Be³⁺ in a quarter ball: local-energy bounds

In atomic units, H = −½∇² − 4/r acts in the 3D continuum region r < 4, 0 < φ < π/2, with ψ = 0 at r = 4 and ψ = 0 on the flat part of the boundary. Bound E, the lowest level with the angular factor sin²θ sin 2φ, from both sides. Levels are counted within that sector.

Bounds, including intermediate ones, are rounded outwards (lower ones down, upper ones up). Gaps and shortfalls come from the printed numbers.

Removing the wall at r = 4 lowers every level, to the Coulomb level n = 2 + 1 = 3, so E ≥ −4²/(2·3²) ≥ −0.8889. A share 0.93 of the kinetic energy holds −4/r above its level n = 3, −(8/9)/0.93. The other 0.07 sees the empty cavity, whose lowest level exceeds 1.038, so E ≥ 0.07·1.038 − (8/9)/0.93 ≥ −0.8832. The tangent 4/r ≤ 3/r² + 4/3 turns the empty cavity's Bessel order 5/2 into 1/2. That function's first positive zero exceeds 3.141, so E ≥ 3.141²/32 − 4/3 ≥ −1.026.

The angular factor is an eigenfunction of the angular Laplacian with eigenvalue −6. Put r = 4x and write the radial function as r² f(x). On 0 < x < 1,
  Hf = [−x f″ − 6f′ − 32f]/(32x).
The boundary condition is f(1) = 0. If f > 0 inside, E lies between the extremes of the local energy e = Hf/f (Barta). For e to stay finite, f needs f′(0) = −(16/3)f(0) (the cusp) and f″(1) = −6f′(1).

For f = a₀ + a₁x + a₂x² + a₃x³ that means 16a₀ + 3a₁ = 0, a₀ + a₁ + a₂ + a₃ = 0 and 3a₁ + 7a₂ + 12a₃ = 0, so f = 15 − 80x + 108x² − 43x³ = (1 − x)(15 − 65x + 43x²). It has a zero between 0 and 1/2, since f(1/2) = −27/8, and gives no bound.

Degree 8 allows:
  f = (1 − x)(45 − 195x + 430x² − 610x³ + 582x⁴ − 361x⁵ + 131x⁶ − 21x⁷) = 45 − 240x + 625x² − 1040x³ + 1192x⁴ − 943x⁵ + 492x⁶ − 152x⁷ + 21x⁸,
  f′ = −240 + 1250x − 3120x² + 4768x³ − 4715x⁴ + 2952x⁵ − 1064x⁶ + 168x⁷,
  f″ = 1250 − 6240x + 14304x² − 18860x³ + 14760x⁴ − 6384x⁵ + 1176x⁶,
  32x·Hf = −1070x + 4960x² − 9632x³ + 9006x⁴ − 2296x⁵ − 2976x⁶ + 2680x⁷ − 672x⁸,
  e = (−535 + 1945x − 2871x² + 1632x³ + 484x⁴ − 1004x⁵ + 336x⁶)/(720 − 3120x + 6880x² − 9760x³ + 9312x⁴ − 5776x⁵ + 2096x⁶ − 336x⁷).
Expand both polynomials in x^j(1 − x)^(7 − j):
j | numerator | denominator | ratio
0 | −535 | 720 | −0.743
1 | −1800 | 1920 | −0.938
2 | −2436 | 3280 | −0.743
3 | −2273 | 3040 | −0.748
4 | −1523 | 1872 | −0.814
5 | −530 | 720 | −0.736
6 | −122 | 160 | −0.763
7 | −13 | 16 | −0.813
The denominators are positive, so f has no other zero and e is a weighted mean of the ratios. Rows 1 and 5 prove −0.938 ≤ E ≤ −0.736. Subdivision sharpens that to −0.813 ≤ E ≤ −0.743, with e least at x = 1.

Degree 9 does better:
  f = (1 − x)(48 − 208x + 461x² − 682x³ + 730x⁴ − 565x⁵ + 299x⁶ − 96x⁷ + 14x⁸) = 48 − 256x + 669x² − 1143x³ + 1412x⁴ − 1295x⁵ + 864x⁶ − 395x⁷ + 110x⁸ − 14x⁹,
  f′ = −256 + 1338x − 3429x² + 5648x³ − 6475x⁴ + 5184x⁵ − 2765x⁶ + 880x⁷ − 126x⁸,
  f″ = 1338 − 6858x + 16944x² − 25900x³ + 25920x⁴ − 16590x⁵ + 6160x⁶ − 1008x⁷,
  32x·Hf = −1174x + 6024x² − 14256x³ + 19566x⁴ − 15584x⁵ + 5532x⁶ + 1200x⁷ − 1756x⁸ + 448x⁹,
  e = (−587 + 2425x − 4703x² + 5080x³ − 2712x⁴ + 54x⁵ + 654x⁶ − 224x⁷)/(768 − 3328x + 7376x² − 10912x³ + 11680x⁴ − 9040x⁵ + 4784x⁶ − 1536x⁷ + 224x⁸).
Expand both polynomials in x^j(1 − x)^(8 − j):
j | numerator | denominator | ratio
0 | −587 | 768 | −0.7643
1 | −2271 | 2816 | −0.8065
2 | −4164 | 5584 | −0.7457
3 | −5085 | 6464 | −0.7867
4 | −4072 | 5040 | −0.8079
5 | −2051 | 2608 | −0.7864
6 | −712 | 880 | −0.8091
7 | −141 | 176 | −0.8011
8 | −13 | 16 | −0.8125
Rows 8 and 2 prove −0.8125 ≤ E ≤ −0.7457. Subdivision sharpens that to −0.8125 ≤ E ≤ −0.7643, with e least at x = 1.

The next level in the sector is Δ ≈ 1.22 higher. Polynomials fitted to flatten e about a numerical solution's energy, checked exactly, give:
degree | lower | upper | gap/Δ | seconds
5 | −1.3 | 0.0 | 1.1 | 0.007
7 | −0.829 | −0.742 | 0.071 | 0.009
9 | −0.7880 | −0.7858 | 0.0018 | 0.01
11 | −0.786937 | −0.786899 | 3.1e-5 | 0.02
14 | −0.786918170 | −0.786918128 | 3.4e-8 | 0.02

At E ≈ −0.7869 the eigenfunction's series begins 1 − 5.33x + 14.0x² − 24.2x³ + 31.3x⁴ − 32.3x⁵, and f/48 begins 1 − 5.33x + 13.9x² − 23.8x³ + 29.4x⁴ − 27.0x⁵. The printed f of degree 9 has ⟨r⟩ ≈ 2.094, against 2.102 for the eigenfunction (both uncertified). Its bounds are 0.040 Δ apart, while its mean energy is only 3.8e-5 Δ above E (from unrounded values). The comparison bounds fall short of the best upper bound by 0.084 Δ (free atom), 0.079 Δ (shared kinetic energy) and 0.20 Δ (inverse-square tangent).

Local-energy bounds on the same level as the outer wall moves:
outer wall's r | lower | upper
2.8 | −0.3784 | −0.3783
3.6 | −0.7147 | −0.7146
4 | −0.7870 | −0.7869
5.2 | −0.8700 | −0.8699